Temple's inequality for a three-term power-law potential in two dimensions

A particle in two dimensions has H = −∇² + V with V = r²/2 − 4/r + 8/r² (ħ²/2m = 1). E₀ is its lowest energy with angular momentum ℓ = 1. Enclose E₀ from the mean and variance of H in simple states, with a proved bound on the next level.

Bounds are rounded outwards (lower ones down, upper ones up), ρ is rounded down, and energy variances are rounded up. Gaps and percentages come from the rounded numbers as printed.

Writing ψ = re^(iθ)f(r) makes f a radial function in 4 dimensions, with ∇²f = f″ + 3f′/r and weight r³.

Let E₁ be the next level in this sector. The isotonic potential V₀ = 49r²/100 + 429/(100r²) has levels eₙ = (7/10)(4n + 33/5). Since
  r²(V − V₀ + 9/8) = r⁴/100 + 9r²/8 − 4r + 371/100 = (400/371)(r − 371/200)² + r⁴/100 + 139r²/2968 ≥ 0
min–max gives E₁ ≥ 371/50 − 9/8 = 1259/200.

If E₁ ≥ ρ, then (H − E₀)(H − ρ) ≥ 0, so a state of mean energy η < ρ and variance σ² gives Temple's bounds η − σ²/(ρ − η) ≤ E₀ ≤ η. Take ρ = 25/4.

For f = φ = r^(9/2) e^(−3r), (H + 9)f = (r²/2 + 32/r − 85/(4r²))φ. Averaging over the normalized φ², ⟨rⁿ⁺¹⟩/⟨rⁿ⟩ = (n + 13)/6, so ⟨1/r⁴⟩ = 6/55, ⟨1/r³⟩ = 9/55, ⟨1/r²⟩ = 3/11, ⟨1/r⟩ = 1/2, ⟨r⟩ = 13/6, ⟨r²⟩ = 91/18 and ⟨r⁴⟩ = 910/27. Then
  (f, (H + 9)f) = ⟨r²/2 + 32/r − 85/(4r²)⟩ = 91/36 + 16 − 255/44 = 2521/198
  ‖(H + 9)f‖² = ⟨r⁴/4 + 32r − 85/4 + 1024/r² − 1360/r³ + 7225/(16r⁴)⟩ = 455/54 + 208/3 − 85/4 + 3072/11 − 2448/11 + 4335/88 = 386095/2376
so η = −9 + 2521/198 = 739/198 and σ² = 386095/2376 − (2521/198)² < 0.386. Thus E₀ ≥ 739/198 − 0.386/(25/4 − 739/198) > 3.579.

So 3.579 ≤ E₀ ≤ 3.733, a gap of 8.4% of the height above the bottom of the well (1.84). Numerically (uncertified) E₀ ≈ 3.6969. On the same scale the lower bound misses it by 6.4%, and the upper by 2.0%. Weinstein's η − σ, which is first order in σ, gives only E₀ ≥ 3.111 for this state.